A donor with 39 nuclei, in a field

An electron spin 1/2 has H = 200 Sᶻ + Σ A S·I (model values, MHz) with 1 × ³¹P (I = 1/2, A = 30), 2 × ²⁹Si (I = 1/2, A = 20), 6 × ²⁹Si (I = 1/2, A = 8), 6 × ²⁹Si (I = 1/2, A = 4) and 24 × ²⁹Si (I = 1/2, A = 1). Bound the lowest energy E at M = Sᶻ + Σ Iᶻ = −8, 0 and 6.

Bounds are rounded outwards (lower ones down, upper ones up), and the pieces' minima and the coefficients in Hψ/ψ are rounded down. Gains and percentages come from the printed bounds.

A star of bonds has no sign problem, so by Perron–Frobenius each group's total spin K is maximal in the lowest state, K = (1/2, 1, 3, 3, 12). Give each a piece A S·K + βSᶻ − μm, with m = Sᶻ + Kᶻ. These sum to H − μM if Σβ = 200 + 4μ, and then E ≥ μM + the sum of their minima. Their lower Breit–Rabi levels are −A/4 − μm − ½√(A²(K+½)² + 2Aβm + β²), or AK/2 ± β/2 − μm in the stretched states m = ±(K+½). With μ = 0, β = (82, 67, 33, 16, 2) gives E ≥ −51.158 − 46.016 − 30.254 − 14.893 − 7.431 = −149.752 at every M.

Barta's bound is E ≥ min Hψ/ψ for any ψ > 0, with the off-diagonal elements made negative. View a group as 2K qubits with n up, and take ψ = Π zⁿ. To the diagonal energy, flip-flops add −Σ|A|z(2K − n)/2 with the electron up, and −Σ|A|n/(2z) with it down.

M = −8. The basis state Sᶻ = −1/2, Kᶻ = (1/2, 1, 3, 0, −12) gives E ≤ −(200 + 30×1/2 + 20×1 + 8×3 − 1×12)/2 = −123.5. With μ = −2 the minima are:
  A = 30, β = 67, at m = 0: −7.5 − ½√(30² + 67²) ≥ −44.205
  A = 20, β = 54, at m = 1/2: −5 + 1 − ½√(30² + 1080 + 54²) ≥ −38.986
  A = 8, β = 24, at m = 5/2: −2 + 5 − ½√(28² + 960 + 24²) ≥ −21.084
  A = 4, β = 33, at m = −1/2: −1 − 1 − ½√(14² − 132 + 33²) ≥ −18.978
  A = 1, β = 14, at m = −25/2 (stretched): 6 − 7 − 25 ≥ −26.000
So E ≥ −44.205 − 38.986 − 21.084 − 18.978 − 26.000 + 16 = −133.253. With z = (3.09, 3.09, 3.09, 2.16, 0.206), Hψ/ψ is at least:
  electron up, Σn = 11: −152.202 + 61.35n₁ + 40.9n₂ + 16.36n₃ + 6.32n₄ + 0.603n₅, least at (0, 0, 0, 0, 11): −145.569
  electron down, Σn = 12: −58.5 − 19.855n₁ − 13.237n₂ − 5.295n₃ − 2.926n₄ − 2.928n₅, least at (1, 2, 6, 0, 3): −145.383
So E ≥ −145.569 by Barta. Diagonalizing 545 states certifies [−126.0000, −125.9999], with ⟨Kᶻ⟩ ≈ (0.49, 0.99, 2.96, 0.04, −11.99).

M = 0. The basis state Sᶻ = −1/2, Kᶻ = (1/2, 1, 3, 3, −7) gives E ≤ −(200 + 30×1/2 + 20×1 + 8×3 + 4×3 − 1×7)/2 = −132. With μ = −0.6 the minima are:
  A = 30, β = 71, at m = 0: −7.5 − ½√(30² + 71²) ≥ −46.039
  A = 20, β = 57, at m = 1/2: −5 + 0.3 − ½√(30² + 1140 + 57²) ≥ −41.063
  A = 8, β = 26, at m = 5/2: −2 + 1.5 − ½√(28² + 1040 + 26²) ≥ −25.500
  A = 4, β = 13, at m = 5/2: −1 + 1.5 − ½√(14² + 260 + 13²) ≥ −12.000
  A = 1, β = 30.6, at m = −15/2: −0.25 − 4.5 − ½√(12.5² − 459 + 30.6²) ≥ −17.336
So E ≥ −46.039 − 41.063 − 25.500 − 12.000 − 17.336 = −141.938. With z = (3, 3, 3, 3, 3), Hψ/ψ is at least:
  electron up, Σn = 19: −190.5 + 60n₁ + 40n₂ + 16n₃ + 8n₄ + 2n₅, least at (0, 0, 0, 0, 19): −152.5
  electron down, Σn = 20: −58.5 − 20n₁ − 13.334n₂ − 5.334n₃ − 2.667n₄ − 0.667n₅, least at (1, 2, 6, 6, 5): −156.509
So E ≥ −156.509 by Barta. Diagonalizing 588 states certifies [−134.2732, −134.2731], with ⟨Kᶻ⟩ ≈ (0.50, 1.00, 2.99, 2.99, −6.98).

M = 6. The basis state Sᶻ = −1/2, Kᶻ = (1/2, 1, 3, 3, −1) gives E ≤ −(200 + 30×1/2 + 20×1 + 8×3 + 4×3 − 1×1)/2 = −135. With μ = −0.48 the minima are:
  A = 30, β = 71.08, at m = 0: −7.5 − ½√(30² + 71.08²) ≥ −46.076
  A = 20, β = 57, at m = 1/2: −5 + 0.24 − ½√(30² + 1140 + 57²) ≥ −41.123
  A = 8, β = 26, at m = 5/2: −2 + 1.2 − ½√(28² + 1040 + 26²) ≥ −25.800
  A = 4, β = 13, at m = 5/2: −1 + 1.2 − ½√(14² + 260 + 13²) ≥ −12.300
  A = 1, β = 31, at m = −3/2: −0.25 − 0.72 − ½√(12.5² − 93 + 31²) ≥ −16.972
So E ≥ −46.076 − 41.123 − 25.800 − 12.300 − 16.972 − 2.88 = −145.151. With z = (3.26, 3.26, 3.26, 3.71, 17.8), Hψ/ψ is at least:
  electron up, Σn = 25: −391.96 + 63.9n₁ + 42.6n₂ + 17.04n₃ + 9.42n₄ + 9.4n₅, least at (0, 0, 0, 1, 24): −156.94
  electron down, Σn = 26: −58.5 − 19.602n₁ − 13.068n₂ − 5.227n₃ − 2.54n₄ − 0.529n₅, least at (1, 2, 6, 6, 11): −156.659
So E ≥ −156.94 by Barta. Diagonalizing 582 states certifies [−137.2852, −137.2851], with ⟨Kᶻ⟩ ≈ (0.50, 0.99, 2.99, 2.99, −0.98).

Each bound's distance from the upper end of E's enclosure, relative to that end's gain below the basis state. The last two bounds optimize a log ψ that is quadratic in the n's:
M | gain | pieces | Barta | quadratic, lower | quadratic, upper
−8 | 2.4999 | 290% | 783% | −126.76 (30%) | −125.9961 (0.15%)
0 | 2.2731 | 337% | 978% | −135.20 (41%) | −134.2718 (0.057%)
6 | 2.2851 | 344% | 860% | −138.25 (42%) | −137.2839 (0.053%)